A lower bound worked in full for triplet cyanonitrene (NCN) with N1–C–N2 at 120°, (4e, 4o)

The model geometry, chosen for the triplet, is linear, with these bond lengths in Å: each C–N 1.23. From there the angle N1–C–N2 is set to 120°. H is the Coulomb Hamiltonian of 4 electrons in the 4 natural orbitals of a ³B₁ CASSCF/cc-pVDZ solution, with 8 inner orbitals (5 a₁, 3 b₂) kept full.

Orbitals (C2v labels; main atomic weights):
1 (b₁): π(C–N); N 2p 53%, C 2p 47%
2 (a₂): nonbonding π; N 2p 99%
3 (b₂): nonbonding; N 2p 97%
4 (b₁): π*(C–N); C 2p 53%, N 2p 47%

With E_pq = Σ_σ a†_pσ a_qσ, and leaving out the constant energy of the nuclei and inner orbitals, H = Σ h_pq E_pq + ½ Σ (pq|rs)(E_pq E_rs − δ_qr E_ps). The integrals below, rounded to whole millihartrees (mEh), define this finite model, whose lower bounds say nothing about the continuum. Those not related to them by permutation symmetry are zero.
h₁₁ = −1785, h₂₂ = −1599, h₃₃ = −1644, h₄₄ = −1304, h₁₄ = −21
(11|11) = 456, (22|22) = 476, (33|33) = 480, (44|44) = 492, (11|22) = 426, (11|33) = 403, (11|44) = 464, (22|33) = 441, (22|44) = 437, (33|44) = 413
(12|12) = 137, (13|13) = 11, (14|14) = 102, (23|23) = 19, (24|24) = 125, (34|34) = 10
(11|14) = −27, (12|24) = 124, (13|34) = 9, (14|22) = 62, (14|33) = 49, (14|44) = −29

Enclose its lowest triplet energy E by a trial state and a certificate short enough to check.

Energy bounds are rounded outwards (lower ones down, upper ones up), and floors on eigenvalues and the certificate's constant are rounded down. Gaps come from the printed energies.

The determinant Φ with occupations |2110⟩ and parallel open spins has E₀ = 2h₁₁ + h₂₂ + h₃₃ + (11|11) + 2(11|22) + 2(11|33) + (22|33) − (12|12) − (13|13) − (23|23) = −4425. These orthogonal functions have its spin:
E₂₁E₄₂Φ, with squared norm 2 and coupling to Φ −h₁₄ − (11|14) + 2(12|24) + (13|34) − (14|22) − (14|33) = 194
E₄₁²Φ/2, with coupling to Φ (14|14) = 102, lies −2h₁₁ + 2h₄₄ − (11|11) + (44|44) − 2(11|22) − 2(11|33) + 2(22|44) + 2(33|44) + (12|12) + (13|13) − (24|24) − (34|34) = 1053 above it
E₄₃E₃₁Φ, with squared norm 2 and coupling to Φ h₁₄ + (11|14) + (13|34) + (14|22) + (14|33) = 72
On Φ and these, H − E₀ has the lower triangle [0; 194, 1351; 102, −185, 1053; 72, 15, −81, 843]. The coefficients 1, −0.15, −0.12, −0.09 give E ≤ −4425 − 51.2556/1.0756 ≤ −4472.65. Full CI, which is numerically exact, gives E ≤ −4475.543, so the correlation energy E₀ − E is 50.543 mEh.

On 4 electrons, H is a sum over pairs of K = (h + h′)/3 + v, where h and h′ act on the pair's two electrons and v is their repulsion. A triplet has on average 2 singlet and 4 triplet pairs. Each costs at least K's lowest eigenvalue for its spin (the D condition). The normalized pair 11 has 2×(−1785)/3 + 456 = −734.0, and 12 has (−1785 − 1599)/3 + 426 ± 137. Here are K's blocks, as rounded lower triangles, each with a floor on its eigenvalues that was proved by exact elimination.
Singlet 11, 14, 22, 33, 44: [−734.0; −48.1, −463.7; 137.0, 175.4, −590.0; 11.0, 12.7, 19.0, −616.0; 102.0, −50.9, 125.0, 10.0, −377.3] ≥ −866.0
Singlet 12, 24: [−565.0; 179.0, −405.7] ≥ −681.3
Singlet 13, 34: [−729.0; 51.0, −559.7] ≥ −743.2
Singlet 23: −621.0
Triplet 12, 24: [−839.0; 69.0, −655.7] ≥ −862.1
Triplet 13, 34: [−751.0; −33.0, −579.7] ≥ −757.2
Triplet 14: at least −667.7
Triplet 23: −659.0
So E ≥ −2×866.0 − 4×862.1 = −5180.4, a gap of 1395% of the correlation energy.

Holes give the Q condition. The full shell has the Fock elements F₁₁ = −1785 + 456 + 2×426 − 137 + 2×403 − 11 + 2×464 − 102 = 1007, F₂₂ = −1599 + 476 + 2×426 − 137 + 2×441 − 19 + 2×437 − 125 = 1204, F₃₃ = −1644 + 480 + 2×403 − 11 + 2×441 − 19 + 2×413 − 10 = 1310, F₄₄ = −1304 + 492 + 2×464 − 102 + 2×437 − 125 + 2×413 − 10 = 1579 and F₁₄ = 12, and the energy tr(h + F) = −1232. Its 4 holes have −F for h and the same repulsion, and form 2 singlet and 4 triplet pairs.
Singlet 11, 14, 22, 33, 44: [−215.3; −43.8, −296.0; 137.0, 175.4, −326.7; 11.0, 12.7, 19.0, −393.3; 102.0, −46.7, 125.0, 10.0, −560.7] ≥ −656.3
Singlet 12, 24: [−174.0; 182.0, −365.7] ≥ −475.6
Singlet 13, 34: [−358.3; 54.0, −540.0] ≥ −554.9
Singlet 23: −378.0
Triplet 12, 24: [−448.0; 66.0, −615.7] ≥ −638.6
Triplet 13, 34: [−380.3; −36.0, −560.0] ≥ −567.0
Triplet 14: −500.0
Triplet 23: −416.0
So E ≥ −1232 − 2×656.3 − 4×638.6 = −5099.0, a gap of 1234%.

Subtracting squares first does better. Let γ_pq = ⟨E_pq⟩ and Γ_pq,rs = Σ_στ ⟨a†_pσ a†_qτ a_sτ a_rσ⟩ = Γ_qp,sr = Γ_rs,pq in a real state, so that ⟨H⟩ = Σ h_pq γ_pq + ½ Σ (pr|qs) Γ_pq,rs. ‖B‖² is ⟨B†B⟩ summed over any spin components, P†_pq = a†_p↑a†_q↓ + a†_q↑a†_p↓ (one term if p = q), and σ_pq = a†_p σ a_q with Pauli's matrices.
s₁ = ‖E₂₄ + 0.96E₁₂ + 0.34E₂₁ + 0.28E₄₂‖² = 0.1156γ₁₁ + γ₂₂ + γ₄₄ + 0.68γ₁₄ + 1.0372Γ₁₂,₂₁ + 1.0784Γ₂₄,₄₂ + 0.6528Γ₁₁,₂₂ + 1.2176Γ₁₂,₂₄ + 2.1104Γ₁₄,₂₂ + 0.56Γ₂₂,₄₄
s₂ = ‖P†₁₄ − 0.68P†₁₁ − 0.1P†₄₄‖² = 2.4724 − 1.4624γ₁₁ − 1.01γ₄₄ + 1.56γ₁₄ + 0.2312Γ₁₁,₁₁ + Γ₁₄,₁₄ + Γ₁₄,₄₁ + 0.005Γ₄₄,₄₄ − 1.36Γ₁₁,₁₄ + 0.068Γ₁₁,₄₄ − 0.2Γ₁₄,₄₄
s₃ = ‖E₁₃ + 0.78E₃₄ + 0.13E₄₃ + 0.1E₃₁‖² = 0.01γ₁₁ + 1.0169γ₃₃ + 0.6084γ₄₄ + 0.156γ₁₄ + 1.01Γ₁₃,₃₁ + 0.6253Γ₃₄,₄₃ + 0.2Γ₁₁,₃₃ + 0.416Γ₁₃,₃₄ + 1.586Γ₁₄,₃₃ + 0.2028Γ₃₃,₄₄
s₄ = ‖P†₂₂ + 0.53P†₃₃ + 0.37P†₁₁ + 0.06P†₄₄‖² = 1.4214 − 0.1369γ₁₁ − γ₂₂ − 0.2809γ₃₃ − 0.0036γ₄₄ + 0.06845Γ₁₁,₁₁ + 0.5Γ₂₂,₂₂ + 0.14045Γ₃₃,₃₃ + 0.0018Γ₄₄,₄₄ + 0.37Γ₁₁,₂₂ + 0.1961Γ₁₁,₃₃ + 0.0222Γ₁₁,₄₄ + 0.53Γ₂₂,₃₃ + 0.06Γ₂₂,₄₄ + 0.0318Γ₃₃,₄₄
s₅ = ‖σ₁₄ − 0.23σ₄₄ − 0.18σ₂₂ − 0.13σ₄₁‖² = 0.0507γ₁₁ + 0.0972γ₂₂ + 3.1587γ₄₄ + 0.1794γ₁₄ − 2.0338Γ₁₄,₁₄ − 1.0169Γ₁₄,₄₁ − 0.0972Γ₂₂,₂₂ − 0.0828Γ₂₄,₂₄ − 0.1656Γ₂₄,₄₂ − 0.1587Γ₄₄,₄₄ + 0.78Γ₁₁,₄₄ + 0.6264Γ₁₂,₂₄ + 0.3132Γ₁₂,₄₂ + 1.2006Γ₁₄,₄₄
s₆ = ‖P†₃₃ − 0.47P†₂₂ − 0.18P†₁₁ − 0.03P†₄₄‖² = 1.2542 − 0.0324γ₁₁ − 0.2209γ₂₂ − γ₃₃ − 0.0009γ₄₄ + 0.0162Γ₁₁,₁₁ + 0.11045Γ₂₂,₂₂ + 0.5Γ₃₃,₃₃ + 0.00045Γ₄₄,₄₄ + 0.0846Γ₁₁,₂₂ − 0.18Γ₁₁,₃₃ + 0.0054Γ₁₁,₄₄ − 0.47Γ₂₂,₃₃ + 0.0141Γ₂₂,₄₄ − 0.03Γ₃₃,₄₄

In ⟨H⟩ − 152.8s₁ − 72.5s₂ − 32s₃ − 67s₄ − 90s₅ − 43s₆, these coefficients change:
constant: −2.4724×72.5 − 1.4214×67 − 1.2542×43 ≥ −328.42
γ₁₁: −1785 − 0.1156×152.8 + 1.4624×72.5 − 0.01×32 + 0.1369×67 − 0.0507×90 + 0.0324×43 ≈ −1690.96
γ₂₂: −1599 − 152.8 + 67 − 0.0972×90 + 0.2209×43 ≈ −1684.05
γ₃₃: −1644 − 1.0169×32 + 0.2809×67 + 43 ≈ −1614.72
γ₄₄: −1304 − 152.8 + 1.01×72.5 − 0.6084×32 + 0.0036×67 − 3.1587×90 + 0.0009×43 ≈ −1687.05
γ₁₄: −42 − 0.68×152.8 − 1.56×72.5 − 0.156×32 − 0.1794×90 ≈ −280.14
Γ₁₁,₁₁: 228 − 0.2312×72.5 − 0.06845×67 − 0.0162×43 ≈ 205.96
Γ₁₂,₂₁: 137 − 1.0372×152.8 ≈ −21.48
Γ₁₃,₃₁: 11 − 1.01×32 = −21.32
Γ₁₄,₁₄: 464 − 72.5 + 2.0338×90 ≈ 574.54
Γ₁₄,₄₁: 102 − 72.5 + 1.0169×90 ≈ 121.02
Γ₂₂,₂₂: 238 − 0.5×67 + 0.0972×90 − 0.11045×43 ≈ 208.5
Γ₂₄,₂₄: 437 + 0.0828×90 ≈ 444.45
Γ₂₄,₄₂: 125 − 1.0784×152.8 + 0.1656×90 ≈ −24.88
Γ₃₃,₃₃: 240 − 0.14045×67 − 0.5×43 ≈ 209.09
Γ₃₄,₄₃: 10 − 0.6253×32 ≈ −10.01
Γ₄₄,₄₄: 246 − 0.005×72.5 − 0.0018×67 + 0.1587×90 − 0.00045×43 ≈ 259.78
Γ₁₁,₁₄: −54 + 1.36×72.5 = 44.6
Γ₁₁,₂₂: 137 − 0.6528×152.8 − 0.37×67 − 0.0846×43 ≈ 8.82
Γ₁₁,₃₃: 11 − 0.2×32 − 0.1961×67 + 0.18×43 ≈ −0.8
Γ₁₁,₄₄: 102 − 0.068×72.5 − 0.0222×67 − 0.78×90 − 0.0054×43 ≈ 25.15
Γ₁₂,₂₄: 248 − 1.2176×152.8 − 0.6264×90 ≈ 5.57
Γ₁₂,₄₂: 124 − 0.3132×90 ≈ 95.81
Γ₁₃,₃₄: 18 − 0.416×32 ≈ 4.69
Γ₁₄,₂₂: 248 − 2.1104×152.8 ≈ −74.47
Γ₁₄,₃₃: 18 − 1.586×32 ≈ −32.75
Γ₁₄,₄₄: −58 + 0.2×72.5 − 1.2006×90 ≈ −151.55
Γ₂₂,₃₃: 19 − 0.53×67 + 0.47×43 = 3.7
Γ₂₂,₄₄: 125 − 0.56×152.8 − 0.06×67 − 0.0141×43 ≈ 34.81
Γ₃₃,₄₄: 10 − 0.2028×32 − 0.0318×67 + 0.03×43 ≈ 2.67
Sharing each, unrounded, among its equal moments gives new integrals, and a new K.
Singlet 11, 14, 22, 33, 44: [−715.39; −34.49, −430.44; 8.82, −52.66, −705.70; −0.80, −23.16, 3.70, −658.30; 25.15, −173.19, 34.81, 2.67, −605.14] ≥ −721.46
Singlet 12, 24: [−720.49; 4.00, −704.12] ≥ −721.42
Singlet 13, 34: [−720.21; 4.65, −697.60] ≥ −721.14
Singlet 23: at least −639.59
Triplet 12, 24: [−677.52; 1.57, −654.37] ≥ −677.63
Triplet 13, 34: [−677.57; 0.03, −677.58] ≥ −677.62
Triplet 14: at least −672.49
Triplet 23: at least −677.59
So E ≥ −328.42 − 2×721.46 − 4×677.63 = −4481.86, a gap of 12%, and with the short trial state −4481.86 ≤ E ≤ −4472.65.

What each square buys, with the weights optimized afresh each time:
square | E ≥ with those up to it | E ≥ with all but it
s₁ | −4623.0 | −5114
s₂ | −4568.8 | −4552.6
s₃ | −4536.5 | −4543.8
s₄ | −4508.4 | −4514.8
s₅ | −4497.5 | −4508.0
s₆ | −4481.6 | −4497.5

A semidefinite program over all squares of aa, a†a† and a†a (DQG) certifies −4479.34 (a gap of 7.5%, in 0.07 s). Adding T1 and T2′, the sums of two squares of cubic operators whose three-electron terms cancel, gives −4475.546 (a gap of 0.0059%, in 0.2 s).